Is there a bond in the 1sσ state of BeHe⁵⁺?

An electron in ℝ³ has H = −½Δ − 4/r_A − 2/r_B in atomic units, with A and B fixed R apart. In ξ = (r_A+r_B)/R and η = (r_B−r_A)/R, the level that becomes 1s in the united atom, 1sσ, has axial angular momentum m = 0, no node in ξ and no node in η. With its energy E(R), does W = E + 8/R have a well, or dip under its limit at infinite R?

Bounds are rounded outwards (lower ones down, upper ones up), with R²E rounded down and distances after "good to" up. The percentage and the limit on t come from the printed numbers, and are rounded down.

At large R, 1sσ becomes A's n = 1 parabolic state with n₁ = 0, n₂ = 0, at −8. There W ≈ −8 + 6/R (uncertified), which repels at long range through the charges 2 and 3 of the fragments.

With E = −2p²/R², 2r_Ar_B(H−E) is the sum of X = −∂(ξ²−1)∂ + p²(ξ²−1) − 6Rξ on ξ > 1 and Y = −∂(1−η²)∂ + p²(1−η²) − 2Rη on |η| < 1. X's lowest eigenvalue α and Y's lowest β grow with p and cancel at the level, so 1sσ lies above a trial energy exactly when α + β > 0 there. On Laguerre and Legendre series, X and Y are diagonal plus a sum of squares. Dropping the squares beyond a cut gives exact floors under α and β, and zeroing the coefficients beyond it gives ceilings. At R = 0.6, cuts at N Laguerre and L Legendre terms give:
N | L | W ≥ | W ≤ | above −8?
2 | 2 | −7.28 | 2.24 | yes
2 | 4 | 1.78 | 1.85 | yes

By the virial theorem the product RE falls as R grows, with slope −⟨−½Δ⟩. So a floor under E at R keeps W ≥ −8 inwards as far as (RE + 8)/(−8). From R = 8:
E(8) ≥ −8.26, so RW ≥ 8×(−8.26) + 8 = −58.08, good to 7.26.
E(7.26) ≥ −8.28, so RW ≥ 7.26×(−8.28) + 8 = −52.1128, good to 6.52.
E(6.52) ≥ −8.31, so RW ≥ 6.52×(−8.31) + 8 = −46.1812, good to 5.78.
E(5.78) ≥ −8.35, so RW ≥ 5.78×(−8.35) + 8 = −40.263, good to 5.04.
E(5.04) ≥ −8.4, so RW ≥ 5.04×(−8.4) + 8 = −34.336, good to 4.3.
E(4.3) ≥ −8.47, so RW ≥ 4.3×(−8.47) + 8 = −28.421, good to 3.56.
E(3.56) ≥ −8.57, so RW ≥ 3.56×(−8.57) + 8 = −22.5092, good to 2.82.
E(2.82) ≥ −8.71, so RW ≥ 2.82×(−8.71) + 8 = −16.5622, good to 2.08.
E(2.08) ≥ −8.97, so RW ≥ 2.08×(−8.97) + 8 = −10.6576, good to 1.34.
E(1.34) ≥ −9.51, so RW ≥ 1.34×(−9.51) + 8 = −4.7434, good to 0.6.
E(0.6) ≥ −11.5, so RW ≥ 0.6×(−11.5) + 8 = 1.1, which isn't negative.
These 11 steps (80 ms) prove W ≥ −8 for all R ≤ 8. They exclude neither a well above −8 nor one beyond 8. The 6/R alone would allow steps of 6/8 ≈ 0.75; the first is 0.74, and the shortest but the last 0.74.

As the lowest level of its symmetry, 1sσ also has a concave R²E, since in lengths scaled by R it is the minimum of expectation values that are linear in R. So its chords are floors, and 5 of them (with coefficients shown rounded) do the same work:
0 to 0.5: R²E from 0 to −3.04, so W ≥ 1.92/R ≥ 3.840
0.5 to 1: R²E from −3.04 to −10.05, so W ≥ 3.97/R² − 6.02/R ≥ −2.050
1 to 2: R²E from −10.05 to −36.01, so W ≥ 15.91/R² − 17.96/R ≥ −5.069
2 to 4: R²E from −36.01 to −136.01, so W ≥ 63.99/R² − 42/R ≥ −6.892
4 to 8: R²E from −136.01 to −528.01, so W ≥ 255.99/R² − 90/R ≥ −7.911

At R = 0.6, E ≤ −11.489 lies at least 3.48 under −8, which is at least 26.1% of the repulsion 8/0.6. Multiplying both charges by t and dividing R by t multiplies E by t² and the repulsion by t³, so 1sσ would dip under its limit for t < 0.261.